TM gap above band 6 of a rectangular photonic crystal of round rods, with plane group p2gg

Light in the plane of an infinite crystal obeys −∇²E = (2πν)² εE, for the field perpendicular to the plane, where ν is 1 over the vacuum wavelength. The cell is spanned by perpendicular vectors of lengths 1 and 1.5. With centres in fractional coordinates, ε = 16 in discs of radius 0.12 centred at (0.15, 3/4), (0.35, 1/4), (0.65, 3/4) and (0.85, 1/4); ε = 16 in discs of radius 0.09 centred at (0, 0) and (1/2, 1/2); and ε = 2 elsewhere. Bound max ν₆(k) and min ν₇(k) over the Brillouin zone.

Bounds, including that on |k|, are rounded outwards (lower ones down, upper ones up). So are the percentages that bound gap/midgap, which come from the printed bounds on ν.

Wave vectors are listed in the reciprocal basis, so exp(2πi G·r) is periodic for integers G = (h, j), and |G|² = h² + (4/9)j². The discs fill f = 4×π×0.12²/1.5 ≈ 0.12064 and 2×π×0.09²/1.5 ≈ 0.03393 of the cell. So ε has mean 4.164 and Fourier coefficients 14 × Σ f F S, where F = 2J₁(x)/x at x = 2π|G| × radius, and S is the mean of exp(−2πi G·r) over the centres. These are the first few, with each entry calculated from unrounded values:

G | G² | x | F | S | coefficient
(0, 1) | 4/9 | 0.50, 0.38 | 0.969, 0.982 | 0, 0 | 0
(1, 0) | 1 | 0.75, 0.57 | 0.931, 0.961 | 0, 0 | 0
(1, 1) | 13/9 | 0.91, 0.68 | 0.901, 0.943 | 0, 1 | 0.448
(0, 2) | 16/9 | 1.01, 0.75 | 0.879, 0.931 | −1, 1 | −1.042
(1, 2) | 25/9 | 1.26, 0.94 | 0.815, 0.893 | 0, 0 | 0
(2, 0) | 4 | 1.51, 1.13 | 0.741, 0.848 | −0.309, 1 | 0.016
(0, 3) | 4 | 1.51, 1.13 | 0.741, 0.848 | 0, 0 | 0

Write [g] for a function's matrix in the kept plane waves. Ritz's method, with [ε], gives upper bounds. By Cauchy–Schwarz, multiplication by a positive g is at least the operator that is [1/g]⁻¹ on those waves and 0 on the rest. Apply that to g = c − ε, with a constant c > 16. The omitted waves then decouple and see ε = c. So replacing [ε] by c − [1/g]⁻¹ gives lower bounds, so long as each omitted wave has |k + G|² ≥ cν².

Symmetry and time reversal leave 1/4 of the zone, a quadrilateral with corners Γ = (0, 0), Y = (0, 1/2), X = (1/2, 0) and S = (1/2, 1/2). There |k| ≤ 0.601, so c = (least omitted |G| − 0.601)²/0.65², rounded down, serves up to ν = 0.65. Where a coarse search puts the edges:

waves | next G² | c | ν₆ at Γ | ν₇ at Γ | time
15 | 4 | 4.63 | ≤ 0.527, no lower bound | ≤ 0.621, no lower bound | 4 ms
47 | 97/9 | 17 | [0.383, 0.489] | [0.447, 0.594] | 9 ms
133 | 256/9 | 53 | [0.4690, 0.4765] | [0.5754, 0.5822] | 31 ms
349 | 676/9 | 153 | [0.4741, 0.4758] | [0.5799, 0.5815] | 0.2 s

With 349 waves, the symmetry points and corners have:

k | vacuum ν² | ν₆ | ν₇
Γ | 0, 4/9 (×2), 1 (×2), 13/9 (×4) | [0.474, 0.476] | [0.579, 0.582]
Y | 1/9 (×2), 1 (×2), 10/9 (×4) | [0.436, 0.438] | [0.599, 0.602]
X | 1/4 (×2), 25/36 (×4), 73/36 (×4) | [0.426, 0.429] | [0.607, 0.609]
S | 13/36 (×4), 5/4 (×4) | [0.452, 0.454] | [0.595, 0.597]

The quadratic form is convex in k. So on a triangle, the top Ritz value in the centre's six lowest states is greatest at a corner, and bounds ν₆ from above. Five triangles give ν₆ ≤ 0.4906:

corners | its ν there
Γ, Y, (1/4, 1/4) | 0.4906, 0.4542, 0.4699
Γ, (1/4, 0), (1/4, 1/4) | 0.4855, 0.4693, 0.4678
(1/4, 0), X, (1/4, 1/4) | 0.4685, 0.4397, 0.4740
(1/4, 1/4), Y, S | 0.4693, 0.4542, 0.4750
(1/4, 1/4), X, S | 0.4723, 0.4428, 0.4773

For ν₇, take the lower-bound form, replace it by its tangent in k at the centre, and add a large penalty, of rank six, on its own six lowest states there. The least eigenvalue is then at most ν₇², and concave in k, so it's least at a corner. Five triangles give ν₇ ≥ 0.5621:

corners | its ν there
Γ, Y, (1/4, 1/4) | 0.5654, 0.5831, 0.5788
Γ, (1/4, 0), (1/4, 1/4) | 0.5621, 0.5880, 0.5862
(1/4, 0), X, (1/4, 1/4) | 0.5887, 0.5931, 0.5865
(1/4, 1/4), Y, S | 0.5879, 0.5650, 0.5647
(1/4, 1/4), X, S | 0.5834, 0.5907, 0.5746

Now bisect the worst cell repeatedly, each half keeping its parent's bound if that is better.

triangles | max ν₆ ≤ | min ν₇ ≥ | gap/midgap ≥ | time
2 + 2 | 0.5161 | 0.5215 | 1.0% | 0.2 s
5 + 5 | 0.4906 | 0.5621 | 13.5% | 0.6 s
20 + 20 | 0.4760 | 0.5790 | 19.5% | 2.5 s
80 + 80 | 0.4758 | 0.5799 | 19.7% | 8.8 s

So 0.4758 < ν < 0.5799 has no TM mode. Conversely ν₆ ≥ 0.4741 at Γ and ν₇ ≤ 0.5815 there too, which encloses both edges and limits the ratio to 20.4%. Before rounding, the cutoff's uncertainty in those two levels makes up nearly all of the enclosures' combined width. Those two Ritz states hold 87% and 45% of their electric energy where ε = 16.

TE modes fill this gap: band 3 runs from below 0.386 at S to above 0.583 at Y.

With 147 waves and other sizes:

radius | max ν₆ | min ν₇
0.105, 0.075 | [0.505, 0.520] | [0.606, 0.617]
0.115, 0.085 | [0.478, 0.490] | [0.583, 0.594]
0.125, 0.095 | [0.454, 0.465] | [0.560, 0.571]
0.135, 0.105 | [0.434, 0.443] | [0.535, 0.546]

Raising ε anywhere lowers every frequency, so 0.52 < ν < 0.535 stays free of TM modes even if each radius errs independently by up to 0.015.